Raising a lower bound with T1 and T2 operators, a few at a time: one N=N bond and one N–H σ bond of the singlet [N]NO with its N2–O bond stretched to 3.60 Å, in a state of higher spin

The singlet H₂N₂O (SMILES [N]NO, with its heavy atoms numbered from the left), with its N2–O bond stretched from 1.51 to 3.60 Å. Bond lengths in Å: N1–N2 1.14; N2–H4 1.03. We keep 6 electrons in 6 atom-centred combinations of RHF/6-31G* orbitals, and freeze the other 18. They are 1 = sp(N1→N2), 2 = sp(N2→N1), 3 = sp(N2→H4), 4 = s(H4), 5 = p(N1), 6 = p(N2).

Let a_p and b_p remove an up and a down electron from orbital p, and E_pq = a_p†a_q + b_p†b_q. Then H = Σ h_pq E_pq + ½ Σ (pq|rs) (E_pq E_rs − δ_qr E_ps) is defined by these rounded integrals, with h_pq = h_qp and (pq|rs) = (qp|rs) = (rs|pq). Any others are set to zero. That can drop small repulsion integrals, apart from their mean field, which we add to h. With that and the rounding, this H is only a model of the active space. Energies are in millihartree.
h11 = −3423, h22 = −3919, h33 = −3703, h44 = −2258, h55 = −2894, h66 = −3518, h12 = −901, h13 = −55, h14 = −86, h23 = −137, h24 = −92, h34 = −330, h56 = −166
(11|11) = 1013, (11|22) = 660, (11|33) = 428, (11|44) = 304, (11|55) = 761, (11|66) = 490, (22|22) = 1008, (22|33) = 685, (22|44) = 425, (22|55) = 491, (22|66) = 755, (33|33) = 894, (33|44) = 499, (33|55) = 346, (33|66) = 711, (44|44) = 661, (44|55) = 259, (44|66) = 424, (55|55) = 755, (55|66) = 401, (66|66) = 747
(12|12) = 21, (13|13) = 21, (14|14) = 3, (15|15) = 90, (16|16) = 5, (23|23) = 32, (24|24) = 22, (25|25) = 4, (26|26) = 91, (34|34) = 16, (35|35) = 3, (36|36) = 104, (46|46) = 8, (56|56) = 7
(11|12) = 39, (11|13) = −73, (11|14) = −13, (11|23) = 14, (11|24) = 24, (11|56) = 4, (22|12) = 38, (22|13) = −4, (22|14) = −2, (22|23) = 11, (22|24) = 39, (22|34) = −24, (22|56) = 3, (33|12) = −17, (33|13) = 59, (33|14) = −2, (33|23) = −55, (33|24) = 7, (33|34) = −23, (33|56) = −22, (44|13) = 20, (44|14) = −5, (44|23) = −14, (44|24) = −24, (44|34) = −10, (44|56) = −6, (55|12) = 8, (55|13) = −51, (55|14) = −7, (55|23) = 16, (55|24) = 17, (55|34) = 3, (55|56) = −7, (66|12) = 8, (66|13) = 21, (66|23) = 8, (66|24) = 22, (66|34) = −17, (66|56) = −8
(12|13) = −8, (12|23) = 6, (12|24) = 3, (12|34) = 2, (12|56) = 8, (13|14) = 3, (13|23) = −15, (13|56) = −3, (14|24) = 2, (14|34) = 2, (15|16) = 12, (15|25) = 7, (15|26) = 28, (15|35) = −9, (15|36) = 12, (15|45) = −3, (15|46) = 3, (16|25) = 4, (16|26) = 8, (16|35) = −2, (16|36) = 9, (16|46) = 2, (23|24) = −2, (23|56) = 3, (24|34) = 3, (25|26) = 11, (25|36) = 6, (26|35) = −5, (26|36) = 55, (26|46) = 4, (35|36) = −12, (36|46) = 3

Here we take a higher spin than the mean field has, and keep the same orbitals and geometry.

E₀ is the lowest energy of this finite-basis H for 6 electrons with total spin 1. ⟨H⟩ is linear in the moments γ_pq = ⟨E_pq⟩ and Γ(pq|rs) = ⟨E_pq E_rs⟩ − δ_qr γ_ps, the spin-free one- and two-electron reduced density matrices (RDMs). As H is real, we can take the state to be real, with γ_pq = γ_qp and Γ(pq|rs) = Γ(rs|pq) = Γ(qp|sr). Minimizing ⟨H⟩ over all values of the moments that meet a chosen set of necessary conditions is a semidefinite program, and gives a lower bound (the variational 2-RDM method, or bootstrap).

Our operators are the excitations E_pq, the triplet excitations M_pq = √6 b_p†a_q, the singlet pairs S_pq = b_q a_p + b_p a_q, the triplet pairs T_pq = √6 a_q a_p, the hole pairs S† and T†, and c_p = √2 a_p and c†. The square roots only clear fractions. Averaging a state over all directions of its spin leaves γ and Γ unchanged, so we always do so, for trial states too. Then γ and Γ determine the averages of our operators' products, through ⟨a_p†a_q⟩ = γ_pq/2, ⟨a_p†b_r†b_s a_q⟩ = [2Γ(pq|rs) + Γ(ps|rq)]/6 and ⟨a_p†a_r†a_s a_q⟩ = [Γ(pq|rs) − Γ(ps|rq)]/6, and the same with a and b exchanged.

The N-representability conditions that we impose are:
- Sum rules, two for the number of electrons and one for the total spin: Σ γ_pp = 6, Σ_r Γ(pq|rr) = 5γ_pq and Σ Γ(pq|qp) = −10.
- The square O†O has ⟨O†O⟩ ≥ 0 for every real combination O of the operators in a chosen basis, so that their moment matrix ⟨A†B⟩ is positive semidefinite. It has a block for each type of operator, and the constant 1 counts as type E. Complete blocks give the P (S, T), Q (S†, T†) and G (E, M) conditions.

For a cubic operator O, the three-body terms cancel in the anticommutator {O†, O} = O†O + OO†, which we take as its square. So ⟨{O†, O}⟩ ≥ 0 is one more condition on the same moments (Erdahl). Cubic operators in the basis get blocks of their own, with entries ⟨{A†, B}⟩. The blocks Ec and Ma hold the products E_pq c_r (spin 1/2) and M_pq a_r (spin 3/2), and if complete they give the T2 condition. Sc and Ta hold S_pq c_r (spin 1/2) and T_pq a_r (spin 3/2), and give T1. Not all are independent, as S_pq c_r + S_qr c_p + S_rp c_q = 0. As in the T2′ condition, block Ec can also take linear operators L′ and L″, through ⟨(O + L′)†(O + L′) + (O + L″)(O + L″)†⟩ ≥ 0.

This H is small enough to diagonalize, so we do that first. To make a trial state, we take the main kets of the exact lowest state, and optimize and round their amplitudes. This trial state, which we don't normalize, gives an upper bound. In its kets, pq creates the singlet pair a_p†b_q† + a_q†b_p†, pp creates a_p†b_p†, and a lone p creates a_p†.
ψ = 200|12 33 5 6⟩ + 186|22 33 5 6⟩ + 175|11 33 5 6⟩ + 123|12 34 5 6⟩ + 121|22 34 5 6⟩ + 102|11 34 5 6⟩ + 51|22 44 5 6⟩ + 49|12 44 5 6⟩ + 38|11 44 5 6⟩ − 12|12 36 4 5⟩ − 12|22 36 4 5⟩ + 12|33 56 1 2⟩ − 10|11 36 4 5⟩ − 8|11 26 3 5⟩ + 7|34 56 1 2⟩ − 6|22 36 1 5⟩ − 5|11 22 5 6⟩ − 5|14 33 5 6⟩ + 5|33 66 1 2⟩ − 4|11 66 3 4⟩ − 4|12 66 3 4⟩ − 4|24 33 5 6⟩ + 4|33 55 1 2⟩ − 3|11 24 5 6⟩ + 3|11 56 2 3⟩ + 3|16 22 4 5⟩ − 3|22 66 3 4⟩ + 3|34 66 1 2⟩ + 3|44 56 1 2⟩ − 3|55 66 1 3⟩ − 3|55 66 2 3⟩ − 2|11 26 4 5⟩ − 2|15 22 3 6⟩ − 2|33 44 5 6⟩ − 2|33 56 1 4⟩ − 2|33 56 2 4⟩ + 2|34 55 1 2⟩ + |11 25 4 6⟩ − |36 44 2 5⟩ − |55 66 2 4⟩
Its energy is U ≈ −14645.184, and its correlation energy, counted from the determinant of its most occupied natural orbitals, is 25. The orbitals hold 0.95, 1.05, 1.53, 0.47, 1.00 and 1.00 electrons. By the gap we mean U minus the lower bound, and by a gain or loss a rise or fall of the lower bound. We also use E₀ to judge our progress and decide when to stop.

We start with every linear and quadratic operator in the basis. The bound is then −14657.35.

At each step we look for single operators or small groups that would rule out the current minimizer, and shortlist them, mainly by cheap estimates that use ψ. We try each candidate by solving again, and keep the one that raises the bound most per operator. Those that we show or work through are picked afterwards: the winner, and a sample that favours large gains and violations. Choices are made before rounding, and ties or very near ties are broken arbitrarily. Gains, losses and computed bounds follow from the rounded gaps, so a very small gain or loss shows as zero. Moments, matrix entries, weights and other diagnostics are each rounded from unrounded values, so they can disagree in the last digits, or show as zero when small. Numbers are computed in floating point unless they are called proved. Proved bounds are rounded outwards, and the windows between them come from the printed numbers, as do percentages. By the minimizer we mean the optimal moments, taken near their analytic centre if they aren't unique.

The dual solution is a certificate: it writes ⟨H⟩ as the bound plus nonnegative terms, such as weighted squares. A term's slack is its value in ψ, so the slacks add up to the gap and show where the bound, or ψ, falls short. In a tight certificate, an operator's square can therefore have a large weight only if the operator nearly annihilates ψ. A certificate's split into squares isn't unique, so squares that we quote in different places can come from different splits. If a square averages to −v at the minimizer, forcing it up to zero should raise the bound by about kv²/2, where k is its stiffness. A new operator often gains more than that, since it allows other squares too. One extra solve gives the stiffness of every square: 1/k = gᵀ(∇²Φ)⁻¹g, where g is the gradient of that average with respect to the independent moments, and Φ = −μ Σ log det is the interior-point solver's barrier, summed over the blocks and scalar inequalities, at the central path's point with μ = gap/200.

Step 1. The gap is 12.17. We try 12 candidates, and show 6.
The off-diagonal moments that lower the minimizer's energy most, relative to ψ, are γ56 = 0.035 (0.002 in ψ; coefficient −332 in ⟨H⟩, counting every term with this moment), Γ(33|56) = 0.05 (0.00 in ψ; coefficient −44 in ⟨H⟩) and Γ(15|51) = −0.533 (−0.508 in ψ; coefficient 90 in ⟨H⟩).
add | lowest eigenvector of the enlarged matrix | eigenvalue −v | eigenvector's square in ψ | k | kv²/2 | gain
E53c4, E54c3 | 0.7 E53c4 − 0.7 E54c3 | −0.033 | 0.0035 | 2700 | 1.5 | 1.77
E61c4, E63c4, E64c3 | 0.8 E63c4 − 0.6 E64c3 − 0.05 E61c4 | −0.027 | 0.0027 | 2800 | 1.0 | 1.38
S13c6, S36c4, S46c3 | 0.8 S36c4 − 0.6 S46c3 − 0.06 S13c6 | −0.029 | 0.0042 | 3400 | 1.4 | 1.75
S16c3, S36c4, S46c3 | 0.8 S36c4 − 0.6 S46c3 + 0.06 S16c3 | −0.029 | 0.0052 | 3300 | 1.4 | 1.76
S35c4, S45c3 | 0.7 S35c4 − 0.7 S45c3 | −0.035 | 0.0033 | 2800 | 1.7 | 1.79
S44c3 | S44c3 | −0.0011 | 0.0040 | 4300 | <0.01 | 0.01
We keep S35c4 and S45c3. To see why S35c4 and S45c3 go together, note that S35c4|12 34 5 6⟩ = S45c3|12 34 5 6⟩ and S35c4|12 36 4 5⟩ = S45c3|12 34 5 6⟩. In ψ, |12 34 5 6⟩ and |12 36 4 5⟩ have amplitudes 123 and −12, so they cancel in S35c4 − 0.9 S45c3. Its square averages to 0.0049 in ψ, against 0.35 for S35c4 alone. The new certificate has S45c3 in the square of S35c4 − 0.93 S45c3, with weight 40.

Step 2. The gap is 10.38. We try 30 candidates, and show 9.
Terms with most slack, taking at most one from each block: the square of E62 + 0.97 E26 − 0.93 E61 + 0.88 E36 + … with weight 74 has 1.6; the square of M22 + 0.68 M11 − 0.46 M44 − 0.38 M21 + … with weight 49 has 1.0.
(a) The minimizer has Γ(15|51) = −0.532 (−0.508 in ψ; coefficient 90 in ⟨H⟩) and Γ(12|21) = 0.565 (0.544 in ψ; coefficient 21 in ⟨H⟩). For A = E51c2 and B = E52c1,
⟨{A†, A}⟩ = 2γ55 + Γ(11|22) + 2Γ(15|51) − Γ(22|55) = 0.450
⟨{A†, B}⟩ = −γ55 + Γ(12|21) − Γ(15|51) − Γ(25|52) = 0.571, ⟨{B†, B}⟩ = 2γ55 + Γ(11|22) − Γ(11|55) + 2Γ(25|52) = 0.680
So O = A − 0.8B has ⟨{O†, O}⟩ = −0.028, against 0.010 in ψ.
Adding E51c2 and E52c1 would give the enlarged matrix the lowest eigenvalue −0.017, whose eigenvector's square has stiffness 6000, which suggests a gain of 0.87. They gain 0.74, though neither helps alone.
(b) The minimizer has γ44 = 0.476 (0.465 in ψ) and Γ(36|63) = −0.832 (−0.824 in ψ; coefficient 104 in ⟨H⟩). For A = S36c4, B = S46c3 and C = S26c4,
⟨{A†, A}⟩ = 4 − 2γ33 − 2γ44 − 2γ66 + Γ(33|44) + 2Γ(33|66) + 2Γ(36|63) + Γ(44|66) = 0.278
⟨{A†, B}⟩ = −2 + γ33 + γ44 + γ66 − Γ(33|66) + Γ(34|43) − Γ(36|63) − Γ(44|66) − Γ(46|64) = 0.402, ⟨{B†, B}⟩ = 4 − 2γ33 − 2γ44 − 2γ66 + Γ(33|44) + Γ(33|66) + 2Γ(44|66) + 2Γ(46|64) = 0.538
⟨{A†, C}⟩ = −2γ23 + Γ(23|44) + 2Γ(23|66) + 2Γ(26|63) = −0.08, ⟨{B†, C}⟩ = γ23 − Γ(23|66) + Γ(24|43) − Γ(26|63) = 0.01, ⟨{C†, C}⟩ = 4 − 2γ22 − 2γ44 − 2γ66 + Γ(22|44) + 2Γ(22|66) + 2Γ(26|62) + Γ(44|66) = 0.89
So O = A − 0.7B + 0.1C has ⟨{O†, O}⟩ = −0.030, against 0.0083 in ψ.
Adding S26c4, S36c4 and S46c3 would give eigenvalue −0.020 and stiffness 5900, so we expect 1.2. They gain 1.25, and separately they gain 0.01, 0.02 and 0.04.
(c) The minimizer has Γ(26|62) = −0.573 (−0.557 in ψ; coefficient 91 in ⟨H⟩) and Γ(12|21) = 0.565 (0.544 in ψ; coefficient 21 in ⟨H⟩). For A = E62c1, B = E61c2 and C = E64c2,
⟨{A†, A}⟩ = 2γ66 + Γ(11|22) − Γ(11|66) + 2Γ(26|62) = 0.474
⟨{A†, B}⟩ = −γ66 + Γ(12|21) − Γ(16|61) − Γ(26|62) = 0.570, ⟨{B†, B}⟩ = 2γ66 + Γ(11|22) + 2Γ(16|61) − Γ(22|66) = 0.658
⟨{A†, C}⟩ = Γ(12|24) − Γ(16|64) = −0.06, ⟨{B†, C}⟩ = Γ(14|22) + 2Γ(16|64) = 0.09, ⟨{C†, C}⟩ = 2γ66 + Γ(22|44) − Γ(22|66) + 2Γ(46|64) = 1.12
So O = A − 0.9B + 0.1C has ⟨{O†, O}⟩ = −0.036, against 0.0069 in ψ.
Adding E61c2, E62c1 and E64c2 would give eigenvalue −0.021 and stiffness 6900, so we expect 1.5. They gain 1.34, though none of them helps alone.
Gains from other candidates: E61c2, E62c1 and E63c1 → 1.46; S14c5 → 0.06; S15c4 → 0.12; S33c6 → 0.04; S36c4 and S46c3 → 0.56; S46c3 → 0.04.
We keep E61c2, E62c1 and E63c1.

Step 3. The gap is 8.92. We try 37 candidates, and show 12.
(a) The minimizer has Γ(26|62) = −0.566 (−0.557 in ψ; coefficient 91 in ⟨H⟩) and Γ(12|21) = 0.559 (0.544 in ψ; coefficient 21 in ⟨H⟩). For A = E62c1, B = E61c2, C = E63c1 and D = E42c5,
⟨{A†, A}⟩ = 2γ66 + Γ(11|22) − Γ(11|66) + 2Γ(26|62) = 0.48135
⟨{A†, B}⟩ = −γ66 + Γ(12|21) − Γ(16|61) − Γ(26|62) = 0.55366, ⟨{B†, B}⟩ = 2γ66 + Γ(11|22) + 2Γ(16|61) − Γ(22|66) = 0.6585
⟨{A†, C}⟩ = Γ(11|23) + 2Γ(26|63) = −0.0812, ⟨{B†, C}⟩ = Γ(12|31) − Γ(26|63) = 0.0415, ⟨{C†, C}⟩ = 2γ66 + Γ(11|33) − Γ(11|66) + 2Γ(36|63) = 0.853
⟨{A†, D}⟩ = −Γ(15|46) = 0.018, ⟨{B†, D}⟩ = −Γ(16|45) = −0.016, ⟨{C†, D}⟩ = 0, ⟨{D†, D}⟩ = 2γ44 + Γ(22|55) + 2Γ(24|42) − Γ(44|55) = 0.99
So O = A − 0.85B + 0.14C − 0.03D has ⟨{O†, O}⟩ = −0.0010, against 0.0076 in ψ.
Adding E42c5 would give eigenvalue −0.00059 and stiffness 89000, so we expect 0.02. It gains 0.04.
(b) The minimizer has γ44 = 0.475 (0.465 in ψ) and Γ(33|66) = 1.527 (1.535 in ψ). For A = S36c4, B = S46c3 and C = S26c4,
⟨{A†, A}⟩ = 4 − 2γ33 − 2γ44 − 2γ66 + Γ(33|44) + 2Γ(33|66) + 2Γ(36|63) + Γ(44|66) = 0.280
⟨{A†, B}⟩ = −2 + γ33 + γ44 + γ66 − Γ(33|66) + Γ(34|43) − Γ(36|63) − Γ(44|66) − Γ(46|64) = 0.403, ⟨{B†, B}⟩ = 4 − 2γ33 − 2γ44 − 2γ66 + Γ(33|44) + Γ(33|66) + 2Γ(44|66) + 2Γ(46|64) = 0.537
⟨{A†, C}⟩ = −2γ23 + Γ(23|44) + 2Γ(23|66) + 2Γ(26|63) = −0.07, ⟨{B†, C}⟩ = γ23 − Γ(23|66) + Γ(24|43) − Γ(26|63) = 0.01, ⟨{C†, C}⟩ = 4 − 2γ22 − 2γ44 − 2γ66 + Γ(22|44) + 2Γ(22|66) + 2Γ(26|62) + Γ(44|66) = 0.90
So O = A − 0.7B + 0.1C has ⟨{O†, O}⟩ = −0.027, against 0.0083 in ψ.
Adding S26c4, S36c4 and S46c3 would give eigenvalue −0.020 and stiffness 5800, so we expect 1.2. They gain 1.19, and separately they gain 0.00, 0.01 and 0.03.
Gains from other candidates: E32c5 → 0.06; E35c1 → 0.23; E45c1 → 0.05; E51c1 → 0.07; E51c2 and E52c1 → 0.45; E52c2 → 0.07; E64c2 → 0.06; S16c3, S36c4 and S46c3 → 0.93; S35c2 → 0.03; S36c4 and S46c3 → 0.56.
We keep S26c4, S36c4 and S46c3.

Step 4. The gap is 7.73. We try 30 candidates, and show 7.
Slack in each block or other part of the certificate, leaving out any that rounds to zero: E 4.1, M 1.2, S 0.9, S† 0.6, Ec 0.3, Sc 0.6.
Terms with most slack: the square of E15 + 0.93 E25 + 0.48 E51 − 0.39 E52 + … with weight 92 has 1.2; the square of M21 − 0.95 M22 − 0.84 M12 + 0.66 M11 + … with weight 73 has 0.6.
Off the diagonal, the energy is lowered most by γ56 = 0.021 (0.002 in ψ; coefficient −332 in ⟨H⟩), Γ(26|63) = −0.039 (−0.018 in ψ; coefficient 110 in ⟨H⟩) and Γ(15|51) = −0.528 (−0.508 in ψ; coefficient 90 in ⟨H⟩).
Gains from some candidates: E35c1 → 0.31; E51c2 and E52c1 → 0.31; S14c5 → 0.05; S15c2, S25c1 and S45c2 → 0.52; S16c4 → 0.06; S26c3 → 0.08; S33c6 → 0.06.
A larger group can help where its members can't. So when progress is slow, we may also add many of a block's operators at once, and repeatedly drop those that the certificate needs least. Of the groups along the way that are small enough for one step (never over 14) and keep over 15% of the gain that the pruning starts with, we take the one that gains most per operator. Blocks that are hardly violated or lack fewer than four operators are left out. A dash means that the operators added gain too little to be worth pruning, or that pruning left no such group. In blocks Ec, Ma and Sc the pruning starts from only 64 of the missing operators.
block | lowest eigenvalue if complete | missing operators | gain from all | group left by pruning | its gain | per operator
Ec | −0.026 | 225 | 6.21 | E36c2, E41c2, E42c1, E46c1, E51c2, E52c1, E53c1 | 1.36 | 0.19
Ma | −0.017 | 90 | 0.49 | – | – | –
Sc | −0.025 | 85 | 4.91 | S13c2, S14c2, S15c2, S16c2, S23c1, S24c1, S25c1, S26c1, S36c2, S46c1, S66c5 | 1.27 | 0.12
Ta | −0.0039 | 20 | 0.03 | – | – | –
We keep E35c1, which takes two electrons from sp(N1→N2) and p(N1) and puts one into sp(N2→H4).

Step 5. The gap is 7.42. We try 33 candidates, and show 11.
(a) The minimizer has Γ(15|51) = −0.528 (−0.508 in ψ; coefficient 90 in ⟨H⟩) and Γ(12|21) = 0.559 (0.544 in ψ; coefficient 21 in ⟨H⟩). For A = S15c2 and B = S25c1,
⟨{A†, A}⟩ = 4 − 2γ11 − 2γ22 − 2γ55 + Γ(11|22) + 2Γ(11|55) + 2Γ(15|51) + Γ(22|55) = 0.456
⟨{A†, B}⟩ = −2 + γ11 + γ22 + γ55 − Γ(11|55) + Γ(12|21) − Γ(15|51) − Γ(22|55) − Γ(25|52) = 0.564, ⟨{B†, B}⟩ = 4 − 2γ11 − 2γ22 − 2γ55 + Γ(11|22) + Γ(11|55) + 2Γ(22|55) + 2Γ(25|52) = 0.665
So O = A − 0.8B has ⟨{O†, O}⟩ = −0.021, against 0.010 in ψ.
Adding S15c2 and S25c1 would give eigenvalue −0.013 and stiffness 6800, so we expect 0.57. They gain 0.56, and separately they gain 0.00 and 0.00.
(b) The minimizer has γ44 = 0.473 (0.465 in ψ) and Γ(36|63) = −0.833 (−0.824 in ψ; coefficient 104 in ⟨H⟩). For A = S36c4, B = S46c3, C = S26c4 and D = S15c3,
⟨{A†, A}⟩ = 4 − 2γ33 − 2γ44 − 2γ66 + Γ(33|44) + 2Γ(33|66) + 2Γ(36|63) + Γ(44|66) = 0.27020
⟨{A†, B}⟩ = −2 + γ33 + γ44 + γ66 − Γ(33|66) + Γ(34|43) − Γ(36|63) − Γ(44|66) − Γ(46|64) = 0.38128, ⟨{B†, B}⟩ = 4 − 2γ33 − 2γ44 − 2γ66 + Γ(33|44) + Γ(33|66) + 2Γ(44|66) + 2Γ(46|64) = 0.5537
⟨{A†, C}⟩ = −2γ23 + Γ(23|44) + 2Γ(23|66) + 2Γ(26|63) = −0.0739, ⟨{B†, C}⟩ = γ23 − Γ(23|66) + Γ(24|43) − Γ(26|63) = 0.0080, ⟨{C†, C}⟩ = 4 − 2γ22 − 2γ44 − 2γ66 + Γ(22|44) + 2Γ(22|66) + 2Γ(26|62) + Γ(44|66) = 0.909
⟨{A†, D}⟩ = −Γ(14|56) − Γ(16|54) = 0.0160, ⟨{B†, D}⟩ = 2Γ(14|56) + 2Γ(16|54) = −0.032, ⟨{C†, D}⟩ = 0, ⟨{D†, D}⟩ = 4 − 2γ11 − 2γ33 − 2γ55 + Γ(11|33) + 2Γ(11|55) + 2Γ(15|51) + Γ(33|55) = 0.88
So O = A − 0.7B + 0.1C − 0.04D has ⟨{O†, O}⟩ = −0.00075, against 0.010 in ψ.
Adding S15c3 would give eigenvalue −0.0011 and stiffness 31000, so we expect 0.02. It gains 0.05.
Gains from other candidates: E51c2 and E52c1 → 0.52; S13c6 → 0.07; S14c5 → 0.06; S16c4 → 0.06; S25c3 → 0.16; S33c6 → 0.09; S36c1 → 0.14; S46c2 → 0.11; S66c5 → 0.01.
We keep S15c2 and S25c1. Note that S15c2|12 33 5 6⟩ = S25c1|12 33 5 6⟩ and S15c2|33 56 1 2⟩ = −S25c1|12 33 5 6⟩. In ψ, |12 33 5 6⟩ and |33 56 1 2⟩ have amplitudes 200 and 12, so they cancel in S15c2 − 0.94 S25c1. Its square averages to 0.0076 in ψ, against 0.49 for S15c2 alone. The new certificate has S25c1 in the square of S36c4 − 0.84 S15c2 − 0.7 S46c3 + 0.69 S25c1 + …, with weight 51, and its cross terms with S25c1 supply 59 of the coefficient 90 of Γ(15|51) in ⟨H⟩.

Step 6. The gap is 6.86. We try 31 candidates, and show 7.
(a) The minimizer has Γ(15|51) = −0.525 (−0.508 in ψ; coefficient 90 in ⟨H⟩). For A = S15c2, B = S25c1 and C = S35c1,
⟨{A†, A}⟩ = 4 − 2γ11 − 2γ22 − 2γ55 + Γ(11|22) + 2Γ(11|55) + 2Γ(15|51) + Γ(22|55) = 0.458
⟨{A†, B}⟩ = −2 + γ11 + γ22 + γ55 − Γ(11|55) + Γ(12|21) − Γ(15|51) − Γ(22|55) − Γ(25|52) = 0.553, ⟨{B†, B}⟩ = 4 − 2γ11 − 2γ22 − 2γ55 + Γ(11|22) + Γ(11|55) + 2Γ(22|55) + 2Γ(25|52) = 0.667
⟨{A†, C}⟩ = γ23 + Γ(12|31) − Γ(23|55) − Γ(25|53) = 0.049, ⟨{B†, C}⟩ = −2γ23 + Γ(11|23) + 2Γ(23|55) + 2Γ(25|53) = −0.09, ⟨{C†, C}⟩ = 4 − 2γ11 − 2γ33 − 2γ55 + Γ(11|33) + Γ(11|55) + 2Γ(33|55) + 2Γ(35|53) = 0.95
So O = A − 0.8B − 0.1C has ⟨{O†, O}⟩ = −0.015, against 0.010 in ψ.
Adding S35c1 would give eigenvalue −0.0092 and stiffness 6700, so we expect 0.28. It gains 0.49.
(b) The minimizer has γ44 = 0.474 (0.465 in ψ) and Γ(45|54) = −0.228 (−0.213 in ψ; coefficient 0 in ⟨H⟩). For A = S35c4, B = S45c3 and C = S15c4,
⟨{A†, A}⟩ = 4 − 2γ33 − 2γ44 − 2γ55 + Γ(33|44) + 2Γ(33|55) + 2Γ(35|53) + Γ(44|55) = 0.372
⟨{A†, B}⟩ = −2 + γ33 + γ44 + γ55 − Γ(33|55) + Γ(34|43) − Γ(35|53) − Γ(44|55) − Γ(45|54) = 0.3974, ⟨{B†, B}⟩ = 4 − 2γ33 − 2γ44 − 2γ55 + Γ(33|44) + Γ(33|55) + 2Γ(44|55) + 2Γ(45|54) = 0.425
⟨{A†, C}⟩ = −2γ13 + Γ(13|44) + 2Γ(13|55) + 2Γ(15|53) = 0.075, ⟨{B†, C}⟩ = γ13 − Γ(13|55) + Γ(14|43) − Γ(15|53) = −0.038, ⟨{C†, C}⟩ = 4 − 2γ11 − 2γ44 − 2γ55 + Γ(11|44) + 2Γ(11|55) + 2Γ(15|51) + Γ(44|55) = 0.91
So O = A − 0.9B − 0.1C has ⟨{O†, O}⟩ = −0.012, against 0.0073 in ψ.
Adding S15c4 would give eigenvalue −0.0080 and stiffness 5200, so we expect 0.17. It gains 0.24.
Gains from other candidates: E51c1 → 0.12; S22c6 → 0.08; S35c2 → 0.36; S46c2 → 0.13; S55c6 → 0.05.
We keep S35c1, which takes three electrons from sp(N1→N2), sp(N2→H4) and p(N1).

Step 7. The gap is 6.37. We try 48 candidates, and show 9.
(a) The minimizer has Γ(24|42) = −0.268 (−0.251 in ψ; coefficient 22 in ⟨H⟩). For A = E41c2, B = E42c1 and C = E12c1,
⟨{A†, A}⟩ = 2γ44 + Γ(11|22) + 2Γ(14|41) − Γ(22|44) = 0.571
⟨{A†, B}⟩ = −γ44 + Γ(12|21) − Γ(14|41) − Γ(24|42) = 0.5587, ⟨{B†, B}⟩ = 2γ44 + Γ(11|22) − Γ(11|44) + 2Γ(24|42) = 0.536
⟨{A†, C}⟩ = −γ14 − Γ(11|14) − Γ(12|24) = 0.03, ⟨{B†, C}⟩ = 2γ14 − Γ(11|14) + 2Γ(12|24) = −0.05, ⟨{C†, C}⟩ = 2γ11 − Γ(11|11) + Γ(11|22) + 2Γ(12|21) = 3.17
So O = A − B − 0.02C has ⟨{O†, O}⟩ = −0.012, against 0.017 in ψ.
Adding E12c1, E41c2 and E42c1 would give eigenvalue −0.0061 and stiffness 4600, so we expect 0.09. They gain 0.09, though none of them helps alone.
(b) The minimizer has Γ(24|42) = −0.268 (−0.251 in ψ; coefficient 22 in ⟨H⟩). For A = E41c2 and B = E42c1,
⟨{A†, A}⟩ = 2γ44 + Γ(11|22) + 2Γ(14|41) − Γ(22|44) = 0.571
⟨{A†, B}⟩ = −γ44 + Γ(12|21) − Γ(14|41) − Γ(24|42) = 0.5587, ⟨{B†, B}⟩ = 2γ44 + Γ(11|22) − Γ(11|44) + 2Γ(24|42) = 0.536
So O = A − B has ⟨{O†, O}⟩ = −0.010, against 0.019 in ψ.
Adding E41c2 and E42c1 would give eigenvalue −0.0052 and stiffness 4400, so we expect 0.06. They gain 0.06, though neither helps alone.
(c) The minimizer has γ44 = 0.473 (0.465 in ψ) and Γ(45|54) = −0.225 (−0.213 in ψ; coefficient 0 in ⟨H⟩). For A = S35c4, B = S45c3 and C = S25c3,
⟨{A†, A}⟩ = 4 − 2γ33 − 2γ44 − 2γ55 + Γ(33|44) + 2Γ(33|55) + 2Γ(35|53) + Γ(44|55) = 0.3715
⟨{A†, B}⟩ = −2 + γ33 + γ44 + γ55 − Γ(33|55) + Γ(34|43) − Γ(35|53) − Γ(44|55) − Γ(45|54) = 0.3978, ⟨{B†, B}⟩ = 4 − 2γ33 − 2γ44 − 2γ55 + Γ(33|44) + Γ(33|55) + 2Γ(44|55) + 2Γ(45|54) = 0.4275
⟨{A†, C}⟩ = γ24 + Γ(23|34) − Γ(24|55) − Γ(25|54) = 0.034, ⟨{B†, C}⟩ = −2γ24 + Γ(24|33) + 2Γ(24|55) + 2Γ(25|54) = −0.064, ⟨{C†, C}⟩ = 4 − 2γ22 − 2γ33 − 2γ55 + Γ(22|33) + 2Γ(22|55) + 2Γ(25|52) + Γ(33|55) = 1.12
So O = A − 0.9B − 0.1C has ⟨{O†, O}⟩ = −0.0054, against 0.0076 in ψ.
Adding S25c3 would give eigenvalue −0.0054 and stiffness 5400, so we expect 0.08. It gains 0.15.
Gains from other candidates: E51c1 → 0.13; S11c6 → 0.13; S15c4 → 0.14; S35c2 → 0.12; S36c1 → 0.10; S55c4, S56c3 and S66c3 → 0.08.
We keep S25c3, which takes three electrons from sp(N2→N1), sp(N2→H4) and p(N1).

Step 8. The gap is 6.22. We try 32 candidates, and show 11.
(a) The minimizer has γ44 = 0.473 (0.465 in ψ) and Γ(36|63) = −0.831 (−0.824 in ψ; coefficient 104 in ⟨H⟩). For A = S36c4, B = S46c3, C = S26c4 and D = S24c6,
⟨{A†, A}⟩ = 4 − 2γ33 − 2γ44 − 2γ66 + Γ(33|44) + 2Γ(33|66) + 2Γ(36|63) + Γ(44|66) = 0.27518
⟨{A†, B}⟩ = −2 + γ33 + γ44 + γ66 − Γ(33|66) + Γ(34|43) − Γ(36|63) − Γ(44|66) − Γ(46|64) = 0.38363, ⟨{B†, B}⟩ = 4 − 2γ33 − 2γ44 − 2γ66 + Γ(33|44) + Γ(33|66) + 2Γ(44|66) + 2Γ(46|64) = 0.55005
⟨{A†, C}⟩ = −2γ23 + Γ(23|44) + 2Γ(23|66) + 2Γ(26|63) = −0.0716, ⟨{B†, C}⟩ = γ23 − Γ(23|66) + Γ(24|43) − Γ(26|63) = 0.0089, ⟨{C†, C}⟩ = 4 − 2γ22 − 2γ44 − 2γ66 + Γ(22|44) + 2Γ(22|66) + 2Γ(26|62) + Γ(44|66) = 0.914
⟨{A†, D}⟩ = γ23 − Γ(23|44) − Γ(23|66) − Γ(24|43) − Γ(26|63) = 0.0627, ⟨{B†, D}⟩ = γ23 − Γ(23|44) − Γ(24|43) + Γ(26|63) = −0.0061, ⟨{C†, D}⟩ = −2 + γ22 + γ44 + γ66 − Γ(22|44) − Γ(22|66) − Γ(24|42) − Γ(26|62) + Γ(46|64) = −0.374, ⟨{D†, D}⟩ = 4 − 2γ22 − 2γ44 − 2γ66 + 2Γ(22|44) + Γ(22|66) + 2Γ(24|42) + Γ(44|66) = 0.96
So O = A − 0.7B + 0.07C − 0.04D has ⟨{O†, O}⟩ = −0.00052, against 0.0064 in ψ.
Adding S24c6 would give eigenvalue −0.0011 and stiffness 160000, so we expect 0.10. It gains 0.09.
(b) The minimizer has Γ(55|66) = 0.995 (1.000 in ψ). For A = S55c6, B = S35c1 and C = S25c3,
⟨{A†, A}⟩ = 8 − 8γ55 − 4γ66 + 4Γ(55|55) + 4Γ(55|66) = 0
⟨{A†, B}⟩ = 2Γ(16|35) = 0.057, ⟨{B†, B}⟩ = 4 − 2γ11 − 2γ33 − 2γ55 + Γ(11|33) + Γ(11|55) + 2Γ(33|55) + 2Γ(35|53) = 0.95
⟨{A†, C}⟩ = 2Γ(25|36) = −0.056, ⟨{B†, C}⟩ = γ12 − Γ(12|55) + Γ(13|32) − Γ(15|52) = −0.26, ⟨{C†, C}⟩ = 4 − 2γ22 − 2γ33 − 2γ55 + Γ(22|33) + 2Γ(22|55) + 2Γ(25|52) + Γ(33|55) = 1.12
So O = A − 0.05B + 0.04C has ⟨{O†, O}⟩ = −0.0050, against 0.0039 in ψ.
Adding S55c6 would give eigenvalue −0.0066 and stiffness 4100, so we expect 0.09. It gains 0.21.
Gains from other candidates: E51c1 → 0.12; S11c6 → 0.12; S13c6, S14c6 and S46c2 → 0.26; S15c4 → 0.05; S22c6 → 0.12; S26c3 → 0.06; S33c5 → 0.06; S55c4, S56c3 and S66c3 → 0.09; S66c5 → 0.03.
We keep S55c6, which takes three electrons from p(N1) and p(N2). The new certificate has S55c6 in the square of S55c6 − 0.51 S36c4 + 0.36 S46c3 + 0.04 S25c3 + …, with weight 63, and its cross terms with S55c6 supply 8.8 of the coefficient 12 of Γ(25|36) in ⟨H⟩.

Step 9. The gap is 6.01. We try 41 candidates, and show 11.
(a) The minimizer has Γ(33|56) = 0.026 (0.003 in ψ; coefficient −44 in ⟨H⟩) and Γ(34|65) = 0.017 (0.001 in ψ; coefficient 0 in ⟨H⟩). For A = S56c3, B = S55c4 and C = S66c3,
⟨{A†, A}⟩ = 4 − 2γ33 − 2γ55 − 2γ66 + Γ(33|55) + Γ(33|66) + 2Γ(55|66) + 2Γ(56|65) = 0.038
⟨{A†, B}⟩ = 2Γ(34|65) = 0.034, ⟨{B†, B}⟩ = 8 − 4γ44 − 8γ55 + 4Γ(44|55) + 4Γ(55|55) = 0.024
⟨{A†, C}⟩ = −4γ56 + 2Γ(33|56) + 4Γ(56|66) = 0.027, ⟨{B†, C}⟩ = 0, ⟨{C†, C}⟩ = 8 − 4γ33 − 8γ66 + 4Γ(33|66) + 4Γ(66|66) = 0.026
So O = A − 0.9B − 0.7C has ⟨{O†, O}⟩ = −0.029, against 0.0068 in ψ.
Adding S55c4, S56c3 and S66c3 would give eigenvalue −0.012 and stiffness 1900, so we expect 0.14. They gain 0.12, though none of them helps alone.
(b) The minimizer has Γ(15|51) = −0.525 (−0.508 in ψ; coefficient 90 in ⟨H⟩). For A = S15c2, B = S25c1, C = S35c1 and D = S11c6,
⟨{A†, A}⟩ = 4 − 2γ11 − 2γ22 − 2γ55 + Γ(11|22) + 2Γ(11|55) + 2Γ(15|51) + Γ(22|55) = 0.4561
⟨{A†, B}⟩ = −2 + γ11 + γ22 + γ55 − Γ(11|55) + Γ(12|21) − Γ(15|51) − Γ(22|55) − Γ(25|52) = 0.5495, ⟨{B†, B}⟩ = 4 − 2γ11 − 2γ22 − 2γ55 + Γ(11|22) + Γ(11|55) + 2Γ(22|55) + 2Γ(25|52) = 0.6683
⟨{A†, C}⟩ = γ23 + Γ(12|31) − Γ(23|55) − Γ(25|53) = 0.024, ⟨{B†, C}⟩ = −2γ23 + Γ(11|23) + 2Γ(23|55) + 2Γ(25|53) = −0.047, ⟨{C†, C}⟩ = 4 − 2γ11 − 2γ33 − 2γ55 + Γ(11|33) + Γ(11|55) + 2Γ(33|55) + 2Γ(35|53) = 0.95
⟨{A†, D}⟩ = 2Γ(15|62) = −0.051, ⟨{B†, D}⟩ = −2Γ(12|65) − 2Γ(15|62) = 0.030, ⟨{C†, D}⟩ = −2Γ(13|65) − 2Γ(15|63) = 0.04, ⟨{D†, D}⟩ = 8 − 8γ11 − 4γ66 + 4Γ(11|11) + 4Γ(11|66) = 1.77
So O = A − 0.8B − 0.07C + 0.04D has ⟨{O†, O}⟩ = −0.0027, against 0.0079 in ψ.
Adding S11c6 would give eigenvalue −0.0021 and stiffness 39000, so we expect 0.09. It gains 0.15.
Gains from other candidates: E51c1 → 0.14; E52c2 → 0.13; S16c2, S26c1 and S46c2 → 0.19; S22c6 → 0.13; S23c6 → 0.06; S26c3 → 0.11; S36c1 → 0.12; S44c6 → 0.07; S46c2 → 0.09.
We keep S11c6, which takes three electrons from sp(N1→N2) and p(N2).

Step 10. The gap is 5.86. We try 46 candidates, and show 8.
add | eigenvector | −v | in ψ | k | kv²/2 | gain
E51c1 | 0.8 E62c1 − 0.6 E61c2 + 0.1 E63c1 + 0.05 E51c1 + … | −0.0010 | 0.0044 | 84000 | 0.04 | 0.07
S14c6 | 0.6 S35c4 − 0.6 S45c3 − 0.4 S36c4 − 0.04 S14c6 + … | −0.0013 | 0.0037 | 42000 | 0.04 | 0.06
S15c3 | 0.7 S35c4 − 0.7 S45c3 − 0.2 S55c6 + 0.05 S15c3 + … | −0.0013 | 0.0027 | 27000 | 0.02 | 0.04
S26c3 | 0.7 S35c4 − 0.6 S45c3 − 0.2 S36c4 + 0.07 S26c3 + … | −0.0049 | 0.0063 | 5300 | 0.06 | 0.12
S36c1 | 0.7 S36c4 − 0.5 S46c3 − 0.3 S35c4 + 0.05 S36c1 + … | −0.0016 | 0.0040 | 71000 | 0.09 | 0.11
S55c3, S56c4 | 0.8 S55c3 − 0.6 S56c4 | −0.0057 | 0.0041 | 1400 | 0.02 | 0.02
S55c4, S56c3 | 0.8 S55c4 − 0.6 S56c3 | −0.0024 | 0.0042 | 1000 | <0.01 | 0.00
S55c4, S56c3, S66c3 | 0.7 S56c3 − 0.6 S55c4 − 0.5 S66c3 | −0.011 | 0.0029 | 1900 | 0.11 | 0.09
We keep S26c3, which takes three electrons from sp(N2→N1), sp(N2→H4) and p(N2).

Step 11. The gap is 5.74. We try 47 candidates, and show 11.
Slack by part: E 2.3, M 0.9, S 0.6, S† 0.5, Ec 0.5, Sc 0.9.
Terms with most slack: the square of E41 + 0.95 E32 + 0.93 E22 − 0.92 E33 + … with weight 70 has 1.0; the square of S36c4 − 0.7 S46c3 − 0.58 S55c6 − 0.39 S15c2 + … with weight 60 has 0.5; the square of E62c1 − 0.86 E61c2 + 0.14 E63c1 − 0.06 E35c1 with weight 54 has 0.5.
(a) The minimizer has γ44 = 0.473 (0.465 in ψ) and Γ(36|63) = −0.832 (−0.824 in ψ; coefficient 104 in ⟨H⟩). For A = S36c4, B = S46c3, C = S26c4 and D = S13c6,
⟨{A†, A}⟩ = 4 − 2γ33 − 2γ44 − 2γ66 + Γ(33|44) + 2Γ(33|66) + 2Γ(36|63) + Γ(44|66) = 0.27399
⟨{A†, B}⟩ = −2 + γ33 + γ44 + γ66 − Γ(33|66) + Γ(34|43) − Γ(36|63) − Γ(44|66) − Γ(46|64) = 0.38256, ⟨{B†, B}⟩ = 4 − 2γ33 − 2γ44 − 2γ66 + Γ(33|44) + Γ(33|66) + 2Γ(44|66) + 2Γ(46|64) = 0.5501
⟨{A†, C}⟩ = −2γ23 + Γ(23|44) + 2Γ(23|66) + 2Γ(26|63) = −0.0734, ⟨{B†, C}⟩ = γ23 − Γ(23|66) + Γ(24|43) − Γ(26|63) = 0.0104, ⟨{C†, C}⟩ = 4 − 2γ22 − 2γ44 − 2γ66 + Γ(22|44) + 2Γ(22|66) + 2Γ(26|62) + Γ(44|66) = 0.91
⟨{A†, D}⟩ = γ14 − Γ(13|34) − Γ(14|33) + Γ(16|64) = 0.0562, ⟨{B†, D}⟩ = γ14 − Γ(13|34) − Γ(14|33) − Γ(14|66) − Γ(16|64) = −0.027, ⟨{C†, D}⟩ = −Γ(12|34) − Γ(14|32) = −0.42, ⟨{D†, D}⟩ = 4 − 2γ11 − 2γ33 − 2γ66 + 2Γ(11|33) + Γ(11|66) + 2Γ(13|31) + Γ(33|66) = 0.96
So O = A − 0.7B + 0.07C − 0.05D has ⟨{O†, O}⟩ = −0.0011, against 0.0082 in ψ.
Adding S13c6 would give eigenvalue −0.0017 and stiffness 71000, so we expect 0.10. It gains 0.12.
(b) The minimizer has Γ(34|56) = 0.018 (0.001 in ψ; coefficient 0 in ⟨H⟩) and γ56 = 0.015 (0.002 in ψ; coefficient −332 in ⟨H⟩). For A = S55c3, B = S56c4 and C = S55c4,
⟨{A†, A}⟩ = 8 − 4γ33 − 8γ55 + 4Γ(33|55) + 4Γ(55|55) = 0.023
⟨{A†, B}⟩ = 2Γ(34|56) = 0.036, ⟨{B†, B}⟩ = 4 − 2γ44 − 2γ55 − 2γ66 + Γ(44|55) + Γ(44|66) + 2Γ(55|66) + 2Γ(56|65) = 0.037
⟨{A†, C}⟩ = −4γ34 + 4Γ(34|55) = −0.002, ⟨{B†, C}⟩ = −4γ56 + 2Γ(44|56) + 4Γ(55|56) = −0.024, ⟨{C†, C}⟩ = 8 − 4γ44 − 8γ55 + 4Γ(44|55) + 4Γ(55|55) = 0.02
So O = A − B − 0.6C has ⟨{O†, O}⟩ = −0.031, against 0.0070 in ψ.
Adding S55c3, S55c4 and S56c4 would give eigenvalue −0.013 and stiffness 1500, so we expect 0.13. They gain 0.09, though none of them helps alone.
Gains from other candidates: E35c2 and E45c2 → 0.03; E52c2 → 0.09; E62c3 → 0.03; S16c3 → 0.04; S24c5 → 0.03; S36c1 → 0.10; S55c3, S56c3 and S66c4 → 0.07; S55c4, S56c3 and S66c3 → 0.10; S66c5 → 0.11.
We keep S13c6, which takes three electrons from sp(N1→N2), sp(N2→H4) and p(N2).

Step 12. The gap is 5.62. We try 38 candidates, and show 9.
Off the diagonal, the energy is lowered most by γ56 = 0.014 (0.002 in ψ; coefficient −332 in ⟨H⟩), Γ(26|63) = −0.037 (−0.018 in ψ; coefficient 110 in ⟨H⟩), Γ(15|51) = −0.526 (−0.508 in ψ; coefficient 90 in ⟨H⟩) and γ23 = 0.005 (0.001 in ψ; coefficient −274 in ⟨H⟩).
add | eigenvector | −v | in ψ | k | kv²/2 | gain
E51c1 | 0.8 E62c1 − 0.6 E61c2 + 0.1 E63c1 + 0.05 E51c1 + … | −0.0011 | 0.0042 | 84000 | 0.05 | 0.07
E52c2 | 0.8 E62c1 − 0.6 E61c2 + 0.1 E63c1 + 0.05 E52c2 + … | −0.0011 | 0.0043 | 74000 | 0.04 | 0.08
S14c5 | 0.6 S35c4 − 0.6 S45c3 + 0.4 S55c6 + 0.02 S14c5 + … | −0.00035 | 0.0029 | 72000 | <0.01 | 0.02
S15c4 | 0.6 S55c6 − 0.6 S35c4 + 0.5 S45c3 + 0.1 S15c4 + … | −0.0026 | 0.0038 | 13000 | 0.04 | 0.10
S24c6, S36c2 | 0.7 S13c6 − 0.5 S24c6 + 0.3 S26c3 + 0.3 S36c2 + … | −0.0048 | 0.0094 | 4400 | 0.05 | 0.07
S35c2 | 0.6 S55c6 + 0.5 S15c2 − 0.4 S25c1 − 0.03 S35c2 + … | −0.00042 | 0.0023 | 97000 | 0.01 | 0.03
S55c3, S55c4, S56c4 | 0.7 S56c4 − 0.6 S55c3 + 0.4 S55c4 | −0.014 | 0.0030 | 1400 | 0.14 | 0.10
S55c4, S56c4, S66c3 | 0.7 S56c4 − 0.6 S66c3 + 0.5 S55c4 | −0.012 | 0.0029 | 1400 | 0.10 | 0.08
S66c5 | 0.8 S66c5 + 0.4 S55c6 − 0.3 S36c4 + 0.2 S46c3 + … | −0.0024 | 0.0027 | 9400 | 0.03 | 0.09
We keep S15c4, which takes three electrons from sp(N1→N2), s(H4) and p(N1).

Step 13. The gap is 5.52. We try 38 candidates, and show 10.
add | eigenvector | −v | in ψ | k | kv²/2 | gain
E45c1 | 0.8 E62c1 − 0.6 E61c2 + 0.1 E63c1 − 0.03 E45c1 + … | −0.00069 | 0.0046 | 50000 | 0.01 | 0.03
E51c1 | 0.8 E62c1 − 0.6 E61c2 + 0.1 E63c1 + 0.05 E51c1 + … | −0.0011 | 0.0038 | 79000 | 0.05 | 0.08
S13c5 | 0.9 S55c6 − 0.2 S15c2 + 0.2 S15c4 − 0.2 S13c5 + … | −0.0024 | 0.0040 | 9100 | 0.03 | 0.07
S14c5, S23c5 | 0.5 S55c6 − 0.5 S15c2 + 0.4 S25c1 − 0.3 S23c5 + … | −0.0030 | 0.0035 | 8100 | 0.04 | 0.08
S15c3 | 0.9 S55c6 + 0.2 S15c4 − 0.2 S15c2 + 0.2 S15c3 + … | −0.0024 | 0.0042 | 8300 | 0.02 | 0.07
S33c5 | 0.8 S36c4 − 0.6 S46c3 − 0.1 S45c3 − 0.03 S33c5 + … | −0.0020 | 0.0068 | 9400 | 0.02 | 0.04
S55c3, S55c4, S56c4 | 0.7 S56c4 − 0.6 S55c3 + 0.4 S55c4 | −0.015 | 0.0030 | 1300 | 0.15 | 0.08
S55c4, S56c4, S66c3 | 0.7 S56c4 − 0.6 S66c3 + 0.5 S55c4 | −0.013 | 0.0029 | 1300 | 0.11 | 0.06
S56c4, S66c3 | 0.8 S66c3 − 0.7 S56c4 | −0.0044 | 0.0046 | 860 | 0.01 | 0.01
S66c5 | 0.8 S66c5 − 0.4 S36c4 + 0.4 S55c6 + 0.3 S46c3 + … | −0.0032 | 0.0032 | 10000 | 0.05 | 0.14
We keep S66c5, which takes three electrons from p(N1) and p(N2). The new certificate has S66c5 in the square of S36c4 − 0.71 S46c3 − 0.68 S66c5 − 0.64 S15c2 + …, with weight 44.

Step 14. The gap is 5.38. We try 36 candidates, and show 6.
add | eigenvector | −v | in ψ | k | kv²/2 | gain
E51c1 | 0.8 E62c1 − 0.6 E61c2 + 0.1 E63c1 + 0.05 E51c1 + … | −0.0013 | 0.0038 | 74000 | 0.06 | 0.08
S14c6, S24c6 | 0.6 S24c6 − 0.6 S13c6 + 0.3 S14c6 + 0.2 S15c2 + … | −0.0088 | 0.011 | 3000 | 0.12 | 0.14
S14c6, S24c6, S25c4 | 0.6 S24c6 − 0.6 S13c6 + 0.3 S14c6 − 0.3 S15c4 + … | −0.012 | 0.013 | 2400 | 0.17 | 0.22
S33c6 | 0.7 S35c4 − 0.7 S45c3 − 0.04 S66c5 + 0.04 S33c6 + … | −0.0032 | 0.0073 | 5000 | 0.03 | 0.05
S44c6 | 0.7 S35c4 − 0.7 S45c3 − 0.08 S66c5 + 0.04 S44c6 + … | −0.0028 | 0.0069 | 5500 | 0.02 | 0.05
S55c3, S55c4, S56c4 | 0.7 S56c4 − 0.6 S55c3 + 0.4 S55c4 | −0.014 | 0.0032 | 1200 | 0.12 | 0.07
We keep E51c1, which takes two electrons from sp(N1→N2) and puts one into p(N1). The new certificate has E51c1 in the square of E62c1 − 0.86 E61c2 + 0.13 E63c1 + 0.05 E51c1 + …, with weight 52, and its cross terms with E51c1 supply 10 of the coefficient 56 of Γ(15|62) in ⟨H⟩.

At steps 2 and 7 we also tried adding many operators at once and pruning them, but got no better small group. With 20 operators added, the bound is −14650.48 and the gap is 5.30. We stop here, after trying two more steps and undoing them, because they gain little per operator. The first one's best candidate, S13c5, would gain only 0.08. Adding many operators at once and pruning them gives no better small group.

To judge what completing one block would gain, we can add up kv²/2 over the negative eigenvectors that it would have at the last minimizer:
block | lowest eigenvalue | Σ kv²/2 | gain
Ec | −0.029 | 9.0 | 3.87
Ma | −0.010 | 0.33 | 0.34
Sc | −0.024 | 2.3 | 2.48
Ta | −0.0041 | 0.01 | 0.01
Completing every cubic block would leave a gap of 1.341.

To see which of the first 13 choices still matter, we take each out of the final basis in turn:
operators | gain when added | loss if removed now
S35c4, S45c3 | 1.79 | 1.56
E61c2, E62c1, E63c1 | 1.46 | 1.31
S26c4, S36c4, S46c3 | 1.19 | 1.67
E35c1 | 0.31 | 0.29
S15c2, S25c1 | 0.56 | 1.38
S35c1 | 0.49 | 0.34
S25c3 | 0.15 | 0.04
S55c6 | 0.21 | 0.31
S11c6 | 0.15 | 0.09
S26c3 | 0.12 | 0.17
S13c6 | 0.12 | 0.07
S15c4 | 0.10 | 0.15
S66c5 | 0.14 | 0.14

The sum-of-squares certificate for the conditions that we chose, rounded to rational numbers and verified in exact arithmetic, proves E₀ ≥ −14650.48. These are some of its main squares:
weight | operator | slack
606 | E22 + 0.64 E66 + 0.45 E33 − 2.57 + … | 0.2
84 | M21 − 0.93 M22 − 0.8 M12 + 0.67 M11 + … | 0.5
64 | S36c4 − 0.7 S46c3 − 0.48 S66c5 − 0.21 S55c6 + … | 0.4
57 | S15c2 − 0.82 S25c1 − 0.29 S35c4 + 0.27 S66c5 + … | 0.3
52 | E62c1 − 0.86 E61c2 + 0.13 E63c1 + 0.05 E51c1 + … | 0.3
50 | S55c6 − 0.64 S35c4 + 0.59 S45c3 + 0.07 S15c4 + … | 0.2
The operator M21 + M11 puts an electron into the bonding combination of sp(N2→N1) and sp(N1→N2), φ2 + φ1 (where φ_p is orbital p), which already holds 1.99 electrons. So its square averages to only 0.050 in ψ, against 1.2 for M21 alone.
Note that S36c4|12 34 5 6⟩ = S46c3|12 34 5 6⟩ and S36c4|12 36 4 5⟩ = 2 S46c3|12 34 5 6⟩. In ψ, |12 34 5 6⟩ and |12 36 4 5⟩ have amplitudes 123 and −12, so they cancel in S36c4 − 0.8 S46c3. Its square averages to 0.0075 in ψ, against 0.28 for S36c4 alone.
Note that E62c1|12 33 5 6⟩ = E61c2|12 33 5 6⟩ and E62c1|33 56 1 2⟩ = −E61c2|12 33 5 6⟩. In ψ, |12 33 5 6⟩ and |33 56 1 2⟩ have amplitudes 200 and 12, so they cancel in E62c1 − 0.94 E61c2. Its square averages to 0.011 in ψ, against 0.49 for E62c1 alone.

With the trial state, we have proved −14650.48 ≤ E₀ ≤ −14645.18, a window of 5.30, or 21% of ψ's correlation energy. Our earlier diagonalization gave E₀ ≈ −14645.45, so the lower bound is off by 5.03 and the upper by 0.27.